Two-photon Rabi model: bounds on ⟨σz⟩

A doublet (σz = ±1, σ₊ = σ₋† = |↑⟩⟨↓|) couples to an untruncated oscillator a. In units of a's quantum,
H = a†a + 1.5σz + 0.4(a² + a†²)(σ₊ + σ₋).
Enclose ⟨σz⟩ in the lowest of the states that H connects to |0,↑⟩ (no quanta).

Bounds are rounded outwards (lower ones down, upper ones up), and pivots are rounded down. Widths come from the printed numbers.

a²σ₋ annihilates |0,↑⟩, and a†²σ₋ and a†²σ₊ alternately generate |0,↑⟩, |2,↓⟩, |4,↑⟩, |6,↓⟩, |8,↑⟩, …. In this chain d(n) = ⟨n|H|n⟩ and β(n) = ⟨n−1|H|n⟩², counting sites from 0.
|4j,↑⟩: d(2j) = 4j + 1.5, β(2j) = 0.16(4j)(4j−1).
|4j+2,↓⟩: d(2j+1) = (4j+2) − 1.5 = 4j + 0.5, β(2j+1) = 0.16(4j+2)(4j+1).
Thus d = 1.5, 0.5, 5.5, 4.5, 9.5, 8.5, 13.5, 12.5, … and β = 0, 0.32, 1.92, 4.8, 8.96, 14.4, 21.12, 29.12, ….

The lowest state is a trial state for H + εσz, whose lowest level therefore obeys E(ε) ≤ E(0) + ε⟨σz⟩. So E(0) is needed from above, and E(±ε) from below. The state ψ = (172, −500, 163, −103, 41, −23, 10, −5, 2) has Σψ² = 319101 and Σdψ² = 44376 + 125000 + 146129.5 + 47740.5 + 15969.5 + 4496.5 + 1350 + 312.5 + 70 = 385444.5, and the links subtract 2(86000√0.32 + 81500√1.92 + 16789√4.8 + 4223√8.96 + 943√14.4 + 230√21.12 + 50√29.12 + 10√38.4) ≥ 431939, so ⟨H⟩ ≤ (385444.5 − 431939)/319101 ≤ −0.1457. Its own value of σz, (29584 − 250000 + 26569 − 10609 + 1681 − 529 + 100 − 25 + 4)/319101 ≈ −0.637, is no bound.

For ε = 0.05, d(2j) = 4j + 1.55 and d(2j+1) = 4j + 0.45. For any weight q > 0, a link can lower the energy by at most qψ(n)² + (β/q)ψ(n−1)², by a completed square. So H ≥ diag R, with R(n) = d(n) − q(n) − β(n+1)/q(n+1) and q(0) = 0. The weights q(2j) = 0.5(4j) and q(2j+1) = 0.5(4j+2) give
R(2j) = 4j + 1.55 − 0.5(4j) − 0.32(4j+1) = 0.72j + 1.23,
R(2j+1) = 4j + 0.45 − 0.5(4j+2) − 0.32(4j+3) = 0.72j − 1.51.
Beyond site 8, R(n) ≥ R(9) = 1.37 ≥ x = −0.1782, so there the pivots of H − x, eliminated inwards by p(n) = d(n) − x − β(n+1)/p(n+1), are at least q(n). From q(9) = 9, rounding down:
p(8): 17.7282 − 48.96/9 → 12.2882
p(7): 12.6282 − 38.4/12.2882 → 9.5032
p(6): 13.7282 − 29.12/9.5032 → 10.6639
p(5): 8.6282 − 21.12/10.6639 → 6.6476
p(4): 9.7282 − 14.4/6.6476 → 7.562
p(3): 4.6282 − 8.96/7.562 → 3.4433
p(2): 5.7282 − 4.8/3.4433 → 4.3341
p(1): 0.6282 − 1.92/4.3341 → 0.1852
p(0): 1.7282 − 0.32/0.1852 → 0.0003
All are positive, so E(0.05) ≥ −0.1782.

For ε = −0.05, d(2j) = 4j + 1.45 and d(2j+1) = 4j + 0.55. The same q gives R(2j) = 0.72j + 1.13 and R(2j+1) = 0.72j − 1.41. Beyond site 8, R(n) ≥ R(9) = 1.47 ≥ x = −0.1146, and from q(9) = 9:
p(8): 17.5646 − 48.96/9 → 12.1246
p(7): 12.6646 − 38.4/12.1246 → 9.4974
p(6): 13.5646 − 29.12/9.4974 → 10.4984
p(5): 8.6646 − 21.12/10.4984 → 6.6528
p(4): 9.5646 − 14.4/6.6528 → 7.4
p(3): 4.6646 − 8.96/7.4 → 3.4537
p(2): 5.5646 − 4.8/3.4537 → 4.1747
p(1): 0.6646 − 1.92/4.1747 → 0.2046
p(0): 1.5646 − 0.32/0.2046 → 0.0005
So E(−0.05) ≥ −0.1146.

Hence ⟨σz⟩ ≥ (−0.1782 + 0.1457)/0.05 = −0.65 and ⟨σz⟩ ≤ (−0.1457 + 0.1146)/0.05 = −0.622. With more digits in the energies:
last site kept | ε | lower | upper | width/range of σz
4 | ±0.1 | −0.78 | −0.48 | 0.15
4 | ±0.01 | −1.91 | 0.65 | 1.3
4 | ±0.001 | −13.4 | 12.1 | 13
8 | ±0.1 | −0.658 | −0.614 | 0.022
8 | ±0.01 | −0.649 | −0.626 | 0.012
8 | ±0.001 | −0.73 | −0.54 | 0.095
17 | ±0.1 | −0.657 | −0.615 | 0.021
17 | ±0.01 | −0.6394 | −0.6352 | 0.0021
17 | ±0.001 | −0.63752 | −0.63711 | 2.1e-4

The curvature −E″(0) ≈ 0.41 adds about 0.41|ε| to the width at small ε, while errors in the energies are divided by |ε|. From the row with last site 17 and ε = ±0.001, −0.63752 ≤ ⟨σz⟩ ≤ −0.63711.